Raising a lower bound with many small moment matrices: one Si–N σ bond and one lone pair of the singlet N[Si][SiH3]

The singlet H₅NSi₂ (SMILES N[Si][SiH3], with its heavy atoms numbered from the left). Bond lengths in Å: N–Si2 1.72. We keep 4 electrons in 3 localized RHF/cc-pVDZ orbitals, and freeze the other 36. Filled in the mean field: 1 = σ(N–Si2), 2 = sp(Si2). Empty: 3 = σ*(N–Si2).

Let a_p and b_p remove an up and a down electron from orbital p, and E_pq = a_p†a_q + b_p†b_q. Then H = Σ h_pq E_pq + ½ Σ (pq|rs) (E_pq E_rs − δ_qr E_ps) is defined by these rounded integrals, with h_pq = h_qp and (pq|rs) = (qp|rs) = (rs|pq). Any others are set to zero. That can drop small repulsion integrals, apart from their mean field, which we add to h. With that and the rounding, this H is only a model of the active space. Energies are in millihartree.
h11 = −2110, h22 = −1404, h33 = −1123, h12 = −109, h13 = −69, h23 = 107
(11|11) = 733, (11|22) = 287, (11|33) = 491, (22|22) = 442, (22|33) = 344, (33|33) = 421
(12|12) = 7, (13|13) = 102, (23|23) = 49
(11|12) = 13, (11|13) = 133, (11|23) = −63, (22|12) = 3, (22|13) = −39, (22|23) = 10, (33|12) = 10, (33|13) = 42, (33|23) = −27
(12|13) = −9, (12|23) = −15, (13|23) = −7

E₀ is the lowest energy of this finite-basis H for 4 electrons with total spin 0. ⟨H⟩ is linear in the moments γ_pq = ⟨E_pq⟩ and Γ(pq|rs) = ⟨E_pq E_rs⟩ − δ_qr γ_ps, the spin-free one- and two-electron reduced density matrices (RDMs). As H is real, we can take the state to be real, with γ_pq = γ_qp and Γ(pq|rs) = Γ(rs|pq) = Γ(qp|sr). Minimizing ⟨H⟩ over all values of the moments that meet a chosen set of necessary conditions is a semidefinite program, and gives a lower bound (the variational 2-RDM method, or bootstrap).

Our operators are the excitations E_pq, the triplet excitations M_pq = √6 b_p†a_q, the singlet pairs S_pq = b_q a_p + b_p a_q, the triplet pairs T_pq = √6 a_q a_p, the hole pairs S† and T†, and c_p = √2 a_p and c†. The square roots only clear fractions. Averaging a state over all directions of its spin leaves γ and Γ unchanged, so we always do so, for trial states too. Then γ and Γ determine the averages of our operators' products. Normal ordering gives
⟨E_pq†E_rs⟩ = δ_pr γ_qs + Γ(qp|rs)
⟨M_pq†M_rs⟩ = 3δ_pr γ_qs − Γ(qp|rs) − 2Γ(qs|rp)
⟨S_pq†S_rs⟩ = Γ(pr|qs) + Γ(ps|qr)
For holes, add 2δ_pq w_rs + 2δ_rs w_pq − δ_ps w_rq − δ_rq w_ps to each Γ(pq|rs), where w = δ − γ.

The N-representability conditions that we impose are:
- Sum rules, two for the number of electrons and one for the total spin: R = Σ γ_pp − 4, R_pq = Σ_r Γ(pq|rr) − 3γ_pq and V_pq = Σ_r Γ(pr|rq) are zero.
- Box bounds: 0 ≤ γ_pp ≤ 2, 0 ≤ Γ(pp|qq) ≤ 4, and any other γ is within ±1 and Γ within ±2.
- ⟨A†A⟩ ≥ 0 for each single operator A above.
- The square O†O has ⟨O†O⟩ ≥ 0 for every real combination O of the operators in a chosen basis, so that their moment matrix ⟨A†B⟩ is positive semidefinite. It has a block for each type of operator, and the constant 1 counts as type E. Complete blocks give the P (S, T), Q (S†, T†) and G (E, M) conditions. With only two holes, Q alone would already be exact.

This H is small enough to diagonalize, so we do that first. To make a trial state, we take the main kets of the exact lowest state, and optimize and round their amplitudes. This trial state, which we don't normalize, gives an upper bound. In its kets, pq creates the singlet pair a_p†b_q† + a_q†b_p†, and pp creates a_p†b_p†.
ψ = 500|11 22⟩ − 29|22 33⟩ − 21|11 33⟩ − 6|12 33⟩ − 3|13 22⟩
Its energy is U ≈ −4727.168, and its correlation energy, counted from its first ket, is 8.2. The orbitals hold 1.99, 2.00 and 0.01 electrons. By the gap we mean U minus the lower bound, and by a gain or loss a rise or fall of the lower bound. We also solve with complete blocks beforehand, and use that bound and E₀ to judge our progress and decide when to stop.

We start with an empty basis. The bound is then −6413.

Small matrices are cheaper than large ones, so instead of enlarging that basis we now choose small sets of operators of one type, and require each set's own moment matrix to be positive semidefinite. Sets may overlap. A step can start a new set, extend one, or merge two, and its cost is the number of new entries below the diagonal. At each step we look for moves that would rule out the current minimizer, and shortlist them by cheap estimates that use ψ. We try each candidate by solving again, and keep the one that gains most for its cost. Those that we show or work through are picked afterwards: the best of each sort of move, and a random sample of the others. Choices are made before rounding, and ties or very near ties are broken arbitrarily. Gains, losses and computed bounds follow from the rounded gaps, so a very small gain or loss shows as zero. Moments, matrix entries, weights and other diagnostics are each rounded from unrounded values, so they can disagree in the last digits, or show as zero when small. Numbers are computed in floating point unless they are called proved. Proved bounds are rounded outwards, and the windows between them come from the printed numbers, as do percentages. By the minimizer we mean the optimal moments, taken near their analytic centre if they aren't unique.

Steps 1 to 4, showing only what we keep:
step | gap | choice | cost | gain
1 | 1686 | start {M13, M22} | 1 | 384
2 | 1302 | start {E13, E33} | 1 | 362
3 | 940 | start {S11†, S33†} | 1 | 195
4 | 745 | start {M11, M23} | 1 | 180

The dual solution is a certificate: it writes ⟨H⟩ as the bound plus nonnegative terms, such as weighted squares. A term's slack is its value in ψ, so the slacks add up to the gap and show where the bound, or ψ, falls short. In a tight certificate, an operator's square can therefore have a large weight only if the operator nearly annihilates ψ. A certificate's split into squares isn't unique, so squares that we quote in different places can come from different splits.

Step 5. The gap is 565. We try 23 candidates, and show 5.
Terms with most slack, taking at most one from each block: 74(2 − Γ(23|33)) has 148; 98(1 − γ12) has 98; 49(2 + Γ(23|23)) has 94.
The off-diagonal moments that lower the minimizer's energy most, relative to ψ, are Γ(11|13) = −1.03 (−0.01 in ψ; coefficient 266 in ⟨H⟩, counting every term with this moment), γ12 = 1 (0.00 in ψ; coefficient −218 in ⟨H⟩), Γ(23|33) = 2 (0.00 in ψ; coefficient −54 in ⟨H⟩) and Γ(11|23) = 0.82 (0.00 in ψ; coefficient −126 in ⟨H⟩).
candidate | a violated O | ⟨O†O⟩ | in ψ | cost | gain
add E23 to {E13, E33} | E23 − E33 | −4.0 | 0.03 | 2 | 180
add M33 to {M11, M23} | M23 + M33 | −12 | <0.1 | 2 | 148
start {1, E12} | E12 − 0.6 | −0.82 | 0.36 | 1 | 90
start {M12, M22} | M12 + M22 | −12 | <0.1 | 1 | 40
start {M22, M23} | M22 − M23 | −12 | <0.1 | 1 | 148
We start {M22, M23}.

Step 6. The gap is 417. We try 22 candidates, and show 3.
Slack in each block or other part of the certificate, leaving out any that rounds to zero: box bounds 411, single operators 1, E 2, M 2, S† 1.
Off the diagonal, the energy is lowered most by Γ(11|13) = −1.03 (−0.01 in ψ; coefficient 266 in ⟨H⟩), γ12 = 1 (0.00 in ψ; coefficient −218 in ⟨H⟩) and Γ(23|23) = −2 (−0.08 in ψ; coefficient 49 in ⟨H⟩).
The minimizer has Γ(23|23) = −2 (−0.08 in ψ; coefficient 49 in ⟨H⟩), Γ(22|22) = 2.00 and Γ(33|33) = 0.02. For O = S33 + 0.6 S22,
⟨O†O⟩ = 2Γ(33|33) + 0.72Γ(22|22) + 2.4Γ(23|23) = 0.04 + 1.44 − 4.80 = −3.32, against 1.3 in ψ.
candidate | a violated O | ⟨O†O⟩ | in ψ | cost | gain
add M12 to {M11, M23} | M11 − M12 | −12 | <0.1 | 2 | 100
start {S22, S33} | S33 + 0.6 S22 | −3.3 | 1.3 | 1 | 85
start {c1†, c2†} | c1† + c2† | −2.0 | 0.01 | 1 | 137
We start {c1†, c2†}.

Step 7. The gap is 280.2. We try 20 candidates, and show 5.
Slack by part: box bounds 274, single operators 1, E 2, M 1, S† 2.
Off the diagonal, the energy is lowered most by Γ(11|13) = −1.04 (−0.01 in ψ; coefficient 266 in ⟨H⟩), Γ(23|23) = −2 (−0.08 in ψ; coefficient 49 in ⟨H⟩), Γ(12|32) = 2 (0.00 in ψ; coefficient −30 in ⟨H⟩) and Γ(11|12) = −2 (0.00 in ψ; coefficient 26 in ⟨H⟩).
The minimizer has Γ(12|12) = −2 (0.00 in ψ; coefficient 7 in ⟨H⟩), γ11 = 1.98, γ22 = 1.99, Γ(11|11) = 1.98 and Γ(22|22) = 1.99. For O = S11† + S22†,
⟨O†O⟩ = [4 − 4γ11 + 2Γ(11|11)] + [4 − 4γ22 + 2Γ(22|22)] + 4Γ(12|12) = 0.04 + 0.02 − 8.00 = −7.94, against 0.04 in ψ.
candidate | a violated O | ⟨O†O⟩ | in ψ | cost | gain
add S22† to {S11†, S33†} | S11† + S22† | −7.9 | 0.04 | 2 | 108.3
start {M12, M21} | M12 − M21 | −12 | 0.1 | 1 | 13.9
start {M13, M21} | M13 + M21 | −12 | <0.1 | 1 | 35.8
start {M21, M32} | M21 + 0.6 M32 | −5.1 | 2.2 | 1 | 55.7
start {S22†, S33†} | S22† + 0.6 S33† | −3.4 | 1.2 | 1 | 94.2
We start {S22†, S33†}.

Step 8. The gap is 186.0. We try 20 candidates, and show 7.
Terms with most slack: 30(2 − Γ(12|32)) has 60; 20(2 + Γ(11|12)) has 40; 18(2 − Γ(12|13)) has 36.
The minimizer has Γ(12|12) = −2 (0.00 in ψ; coefficient 7 in ⟨H⟩), γ11 = 1.98, γ22 = 1.98, Γ(11|11) = 1.98 and Γ(22|22) = 1.98. For O = S11† + S22†,
⟨O†O⟩ = [4 − 4γ11 + 2Γ(11|11)] + [4 − 4γ22 + 2Γ(22|22)] + 4Γ(12|12) = 0.04 + 0.04 − 8.00 = −7.92, against 0.04 in ψ.
candidate | a violated O | ⟨O†O⟩ | in ψ | cost | gain
merge {S11†, S33†} and {S22†, S33†} | S11† + S22† | −7.9 | 0.04 | 1 | 14.1
add M12 to {M11, M23} | M11 − M12 | −12 | <0.1 | 2 | 99.8
start {E12, E23} | E12 − E23 | −4.0 | 0.01 | 1 | 59.3
start {M12, M23, M31} | M12 + M23 + 0.7 M31 | −26 | 2.9 | 3 | 118.2
start {S13, S22} | S13 − 0.6 S22 | −3.4 | 1.4 | 1 | 55.6
start {S11†, S12†} | S11† + S12† | −8.0 | 0.01 | 1 | 40.2
start {S13†, S22†} | S13† − S22† | −8.0 | 0.01 | 1 | 60.0
We start {S13†, S22†}.

Step 9. The gap is 126.0. We try 21 candidates, and show 5.
Terms with most slack: 20(2 + Γ(11|12)) has 40; 18(2 − Γ(12|13)) has 36.
The minimizer has Γ(11|12) = −2 (0.00 in ψ; coefficient 26 in ⟨H⟩), γ11 = 1.98, γ12 = 0.02, γ22 = 1.98, Γ(11|11) = 1.98, Γ(11|22) = 3.92 and Γ(12|21) = −1.96. For O = S11† + S12†,
⟨O†O⟩ = [4 − 4γ11 + 2Γ(11|11)] + [2 − γ11 − γ22 + Γ(11|22) + Γ(12|21)] + 2[2Γ(11|12) − 2γ12] = 0.04 + 0.00 − 8.08 = −8.04, against 0.01 in ψ.
candidate | a violated O | ⟨O†O⟩ | in ψ | cost | gain
merge {S11†, S33†} and {S22†, S33†} | S11† + S22† | −7.9 | 0.04 | 1 | 14.1
add S12† to {S11†, S33†} | S11† + S12† | −8.0 | 0.01 | 2 | 66.6
start {E13, E21} | E13 − E21 | −4.0 | 0.01 | 1 | 35.6
start {S11†, S12†} | S11† + S12† | −8.0 | 0.01 | 1 | 40.2
start {S11†, S12†, S23†} | S11† + 0.7 S12† − 0.7 S23† | −11 | <0.1 | 3 | 78.2
We start {S11†, S12†}.

Step 10. The gap is 85.8. We try 22 candidates, and show 7.
Terms with most slack: 18(2 − Γ(12|13)) has 36; 14(2 − Γ(13|23)) has 28.
candidate | a violated O | ⟨O†O⟩ | in ψ | cost | gain
merge {S11†, S33†} and {S11†, S12†} | S12† − 0.6 S33† | −3.4 | 1.4 | 1 | 26.4
add S23† to {S11†, S12†} | S11† − S23† | −8.0 | 0.01 | 2 | 38.0
start {E12, E31} | E12 − 0.6 E31 | −1.7 | 0.72 | 1 | 30.9
start {E13, E21} | E13 − E21 | −4.0 | 0.01 | 1 | 35.7
start {E13, E32} | E13 − 0.6 E32 | −1.7 | 0.69 | 1 | 24.7
start {M13, M32} | M13 + 0.6 M32 | −5.0 | 2.1 | 1 | 24.7
start {S11†, S23†} | S11† − S23† | −8.0 | 0.01 | 1 | 35.9
We start {S11†, S23†}.

Step 11. The gap is 49.9. We try 20 candidates, and show 7.
candidate | a violated O | ⟨O†O⟩ | in ψ | cost | gain
merge {S11†, S33†} and {S11†, S12†} | S12† − 0.6 S33† | −3.4 | 1.4 | 1 | 26.4
add E32 to {E13, E33} | E13 − 0.6 E32 | −1.7 | 0.69 | 2 | 24.7
add M31 to {M11, M23} | M23 + 0.6 M31 | −5.0 | 2.1 | 2 | 27.4
start {E13, E32} | E13 − 0.6 E32 | −1.7 | 0.69 | 1 | 24.7
start {E23, E31} | E23 − 0.6 E31 | −1.7 | 0.69 | 1 | 24.8
start {M23, M31} | M23 + 0.6 M31 | −5.0 | 2.1 | 1 | 25.5
start {S12†, S33†} | S12† − 0.6 S33† | −3.4 | 1.4 | 1 | 26.4
We merge {S11†, S33†} and {S11†, S12†}.

Step 12. The gap is 23.47. We try 18 candidates, and show 6.
Terms with most slack: 7.0(2 + Γ(12|12)) has 14; the square of S11† − 0.27 S12† + 0.13 S33† with weight 172 has 3.2.
The minimizer has Γ(12|12) = −2 (0.00 in ψ; coefficient 7 in ⟨H⟩), γ11 = 1.97, γ22 = 1.98, Γ(11|11) = 1.95 and Γ(22|22) = 1.97. For O = S11† + S22†,
⟨O†O⟩ = [4 − 4γ11 + 2Γ(11|11)] + [4 − 4γ22 + 2Γ(22|22)] + 4Γ(12|12) = 0.02 + 0.02 − 8.00 = −7.96, against 0.04 in ψ.
candidate | a violated O | ⟨O†O⟩ | in ψ | cost | gain
merge {S22†, S33†} and {S11†, S12†, S33†} | S11† + S22† + 0.01 S12† | −7.9 | 0.04 | 2 | 14.11
merge {S13†, S22†} and {S11†, S23†} | S11† + S22† + 0.01 S23† | −7.9 | 0.04 | 4 | 20.41
add S11† to {S22†, S33†} | S11† + S22† | −8.0 | 0.04 | 2 | 14.11
add S11† to {S13†, S22†} | S11† + S22† | −8.0 | 0.04 | 2 | 20.35
start {E12, E21} | E12 + E21 | −3.9 | 0.02 | 1 | 13.71
start {S11†, S22†} | S11† + S22† | −8.0 | 0.04 | 1 | 13.90
We start {S11†, S22†}.

Step 13. The gap is 9.57. We try 19 candidates, and show 9.
Slack by part: box bounds 2.0, E 2.1, M 1.1, S† 4.0, c† 0.4.
Terms with most slack: the square of S11† − 0.27 S12† + 0.13 S33† with weight 172 has 3.2; the square of E13 − 0.55 E33 with weight 165 has 2.1.
The minimizer has Γ(11|13) = −1.08 (−0.01 in ψ; coefficient 266 in ⟨H⟩), γ13 = −1 (−0.01 in ψ; coefficient −138 in ⟨H⟩), γ11 = 1.97, γ33 = 0.06, Γ(11|11) = 1.95 and Γ(13|31) = −0.02. For O = E13 + 0.4 E11,
⟨O†O⟩ = [γ33 + Γ(13|31)] + 0.16[γ11 + Γ(11|11)] + 0.8[γ13 + Γ(11|13)] = 0.04 + 0.63 − 1.66 = −0.99, against 0.63 in ψ.
candidate | a violated O | ⟨O†O⟩ | in ψ | cost | gain
merge {S22†, S33†} and {S13†, S22†} | S13† − 0.4 S33† | −1.1 | 0.62 | 1 | 2.13
add the constant to {E13, E33} | E13 + 0.6 | −0.81 | 0.35 | 2 | 2.05
add E11 to {E13, E33} | E13 + 0.4 E11 | −1.0 | 0.63 | 2 | 2.10
add S33† to {S13†, S22†} | S13† − 0.4 S33† | −1.1 | 0.62 | 2 | 2.13
start {1, E13} | E13 + 0.6 | −0.81 | 0.35 | 1 | 1.62
start {M11, M31} | M11 − 0.4 M31 | −1.6 | 0.93 | 1 | 1.86
start {M31, M33} | M33 + 0.4 M31 | −1.6 | 0.93 | 1 | 2.03
start {S13†, S33†} | S13† − 0.4 S33† | −1.1 | 0.62 | 1 | 2.11
start {T12, T23} | T23 − 0.4 T12 | −1.4 | 0.95 | 1 | 1.47
We merge {S22†, S33†} and {S13†, S22†}.

Step 14. The gap is 7.44. We try 19 candidates, and show 6.
The minimizer has γ13 = 0.06 (−0.01 in ψ; coefficient −138 in ⟨H⟩). For A = S13† and B = S11†,
⟨A†A⟩ = 2 − γ11 − γ33 + Γ(11|33) + Γ(13|31) = 0
⟨A†B⟩ = −2γ13 + 2Γ(11|13) = −0.16, ⟨B†B⟩ = 4 − 4γ11 + 2Γ(11|11) = 0.05
So O = A + 0.9B has ⟨O†O⟩ = −0.25, against 0.008 in ψ.
candidate | a violated O | ⟨O†O⟩ | in ψ | cost | gain
merge {S11†, S22†} and {S13†, S22†, S33†} | S11† + S13† + 0.1 S33† | −0.33 | 0.009 | 2 | 6.43
add M33 to {M13, M22} | M33 + 0.8 M13 | −0.23 | 0.010 | 2 | 5.90
add M21 to {M11, M23} | M21 + 0.9 M11 + 0.9 M23 | −0.13 | 0.015 | 2 | 1.95
add S12† to {S11†, S23†} | S23† − 0.8 S12† | −0.049 | 0.0004 | 2 | 3.20
add S13† to {S11†, S22†} | S13† + 0.9 S11† | −0.25 | 0.008 | 2 | 6.35
start {S11†, S13†} | S13† + 0.9 S11† | −0.25 | 0.008 | 1 | 6.34
We start {S11†, S13†}.

Step 15. The gap is 1.100. We try 21 candidates, and show 8.
Slack by part: M 0.47, S† 0.24, c† 0.39.
The minimizer has γ33 = 0.015 (0.011 in ψ) and Γ(11|23) = 0.0020 (−0.0001 in ψ; coefficient −126 in ⟨H⟩). For A = S13† and B = S12†,
⟨A†A⟩ = 2 − γ11 − γ33 + Γ(11|33) + Γ(13|31) = 0.0003
⟨A†B⟩ = −γ23 + Γ(11|23) + Γ(12|31) = 0.0040, ⟨B†B⟩ = 2 − γ11 − γ22 + Γ(11|22) + Γ(12|21) = 0.001
So O = A − 0.9B has ⟨O†O⟩ = −0.0061, against 0.00009 in ψ.
candidate | a violated O | ⟨O†O⟩ | in ψ | cost | gain
merge {S11†, S23†} and {S11†, S22†} | S23† + 0.4 S22† | −0.0013 | 0.0011 | 1 | 0.057
merge {S11†, S12†, S33†} and {S11†, S13†} | S13† − 0.9 S12† | −0.0061 | 0.00009 | 2 | 0.140
merge {S13†, S22†, S33†} and {S11†, S13†} | S11† + S22† + 0.1 S33† | −0.051 | 0 | 2 | 0.090
add M31 to {M13, M22} | M13 + M22 − 0.06 M31 | −0.011 | 0.0017 | 2 | 0.307
add M12 to {M11, M23} | M11 − 0.3 M12 + 0.3 M23 | −0.0020 | 0.00090 | 2 | 0.079
add M21 to {M11, M23} | M11 + 0.6 M21 | −0.011 | 0.0013 | 2 | 0.574
add S11† to {S13†, S22†, S33†} | S11† + S22† + 0.1 S33† | −0.051 | 0 | 3 | 0.090
start {S12†, S23†} | S23† − 0.9 S12† | −0.0080 | 0.00046 | 1 | 0.355
We start {S12†, S23†}.

Step 16. The gap is 0.745. We try 21 candidates, and show 9.
Terms with most slack: the square of c2† + 0.83 c1† with weight 83 has 0.39; the square of M11 + 0.27 M23 with weight 56 has 0.09.
The minimizer has Γ(11|12) = 0.005 (0.001 in ψ; coefficient 26 in ⟨H⟩). For A = M11 and B = M21,
⟨A†A⟩ = 3γ11 − 3Γ(11|11) = 0.001
⟨A†B⟩ = −3Γ(11|12) = −0.015, ⟨B†B⟩ = 3γ11 − 2Γ(11|22) − Γ(12|21) = 0.016
So O = A + 0.6B has ⟨O†O⟩ = −0.011, against 0.0013 in ψ.
candidate | a violated O | ⟨O†O⟩ | in ψ | cost | gain
merge {S11†, S23†} and {S11†, S22†} | S23† + 0.8 S22† + 0.5 S11† | −0.0023 | 0.016 | 1 | 0.046
merge {S11†, S12†, S33†} and {S11†, S13†} | S12† − S13† | −0.0050 | 0.00014 | 2 | 0.105
merge {S11†, S12†, S33†} and {S11†, S22†} | S11† + S22† + 0.1 S33† | −0.049 | 0 | 2 | 0.086
add M12 to {M11, M23} | M11 + 0.3 M23 − 0.2 M12 | −0.0010 | 0.00081 | 2 | 0.049
add M21 to {M11, M23} | M11 + 0.6 M21 | −0.011 | 0.0013 | 2 | 0.527
add S13† to {S11†, S12†, S33†} | S12† − S13† | −0.0050 | 0.00014 | 3 | 0.105
start {M11, M12, M21} | M11 + 0.9 M21 − 0.5 M12 | −0.029 | 0.018 | 3 | 0.489
start {M11, M21} | M11 + 0.6 M21 | −0.011 | 0.0013 | 1 | 0.420
start {S22†, S23†} | S23† + 0.2 S22† | −0.00051 | 0.00028 | 1 | 0.046
We start {M11, M21}.

Step 17. The gap is 0.325. We try 22 candidates, and show 9.
candidate | a violated O | ⟨O†O⟩ | in ψ | cost | gain
merge {M11, M23} and {M11, M21} | M11 + 0.4 M21 + 0.3 M23 | −0.0020 | 0.0011 | 1 | 0.107
merge {S11†, S23†} and {S11†, S22†} | S23† + 0.8 S22† + 0.5 S11† | −0.0037 | 0.016 | 1 | 0.075
merge {S11†, S12†, S33†} and {S13†, S22†, S33†} | S11† + S22† + 0.1 S33† + 0.001 S13† | −0.043 | <0.0001 | 4 | 0.197
add M12 to {M11, M21} | M11 + 0.9 M21 − 0.7 M12 | −0.015 | 0.027 | 2 | 0.069
add M23 to {M11, M21} | M11 + 0.4 M21 + 0.3 M23 | −0.0020 | 0.0011 | 2 | 0.107
add S11† to {S13†, S22†, S33†} | S11† + S22† + 0.1 S33† | −0.043 | 0 | 3 | 0.075
add S12† to {S11†, S13†} | S13† − 0.9 S12† | −0.0052 | 0.00009 | 2 | 0.125
start {S12†, S13†} | S13† − 0.9 S12† | −0.0052 | 0.00009 | 1 | 0.125
start {S22†, S23†} | S23† + 0.3 S22† | −0.0011 | 0.00063 | 1 | 0.075
We start {S12†, S13†}.

We stop here, because the gap meets our target of 0.267. We did try 22 more candidates, which would have gained up to 0.155, but we leave them out. We end with 13 sets and 17 entries, for which the bound is −4727.368 and the gap is 0.200:
set | loss if removed
E13, E33 | 0.000
M13, M22 | 0.000
M11, M23 | 0.000
M22, M23 | 147.9
M11, M21 | 0.440
S11†, S23† | 36.0
S11†, S12†, S33† | 225.7
S11†, S22† | 13.96
S13†, S22†, S33† | 157.7
S11†, S13† | 3.22
S12†, S23† | 0.389
S12†, S13† | 0.125
c1†, c2† | 0.000
Merging all the sets of each type would take 27 entries and leave a gap of 0.013.

Completing every block, which gives all of P, Q and G, would leave a gap of 0.013. Adding the T1 and T2 conditions as well, ⟨O†O + OO†⟩ ≥ 0 for every cubic O, would leave 0.013.

For a proof in whole numbers, we take the conditions that we chose, and leave out operators or split blocks wherever that loses little. We then search for whole numbers near their sum-of-squares certificate for 400⟨H⟩, by lattice reduction and simulated annealing, having found nothing good enough for 100⟨H⟩. Each Gram matrix Z below is given by its lower triangle. It is positive semidefinite, since in Gaussian elimination every pivot is positive, and so Σ Z_AB ⟨A†B⟩ ≥ 0.

M22: 15626
M23: −4933 1564
Pivots: 15626, 6.7

M11: 25152
M21: 9200 3409
Pivots: 25152, 44

S23†: 23270
S11†: −1800 172
Pivots: 23270, 33

S11†: 178025
S12†: 15800 164514
S33†: 10200 −1400 617
Pivots: 178025, 163112, 0.007

S22†: 941
S11†: 700 564
Pivots: 941, 43

S22†: 109069
S13†: −3000 8095
S33†: 4900 −200 221
Pivots: 109069, 8012, 0.33

S13†: 124263
S11†: 18000 2636
Pivots: 124263, 29

S23†: 58785
S12†: −19400 6676
Pivots: 58785, 274

S13†: 15349
S12†: −9000 5467
Pivots: 15349, 190

Sum rules: 22751 R − 32506 R11 + 8000 R12 + 7600 R13 − 22526 R22 − 32400 R23 + 81199 R33 − 108232 V11 − 5600 V12 + 26800 V13 − 62216 V22 + 10800 V23 + 1325 V33
Subtract the averages of all these from 400⟨H⟩. For example, these coefficients of 400⟨H⟩ split as follows:
γ12: −87200 = −63200 (S†) − 24000 (sum rules)
γ13: −55200 = −32400 (S†) − 22800 (sum rules)
Γ(11|13): 106400 = 72000 (S†) + 34400 (sum rules)
Γ(12|21): 2800 = −3409 (M) + 176657 (S†) − 170448 (sum rules)
Γ(13|13): 40800 = 40800 (S†)
Γ(13|22): −31200 = −38800 (S†) + 7600 (sum rules)
Γ(13|31): 40800 = 147707 (S†) − 106907 (sum rules)
Γ(23|23): 19600 = 19600 (S†)
Γ(23|32): 19600 = −1564 (M) + 82055 (S†) − 60891 (sum rules)
The remainder is −1890814 − 55γ22 − 2γ23 + 68γ33 − 7Γ(11|22) + 2Γ(22|23), which by the box bounds is at least −1890958.
So E₀ ≥ −1890958/400. The computed bound was −4727.368, so this shorter proof gives up 0.027.

With the trial state, we have proved −4727.395 ≤ E₀ ≤ −4727.167, a window of 0.228, or 2.8% of ψ's correlation energy. Our earlier diagonalization gave E₀ ≈ −4727.181, so the lower bound is off by 0.214 and the upper by 0.014.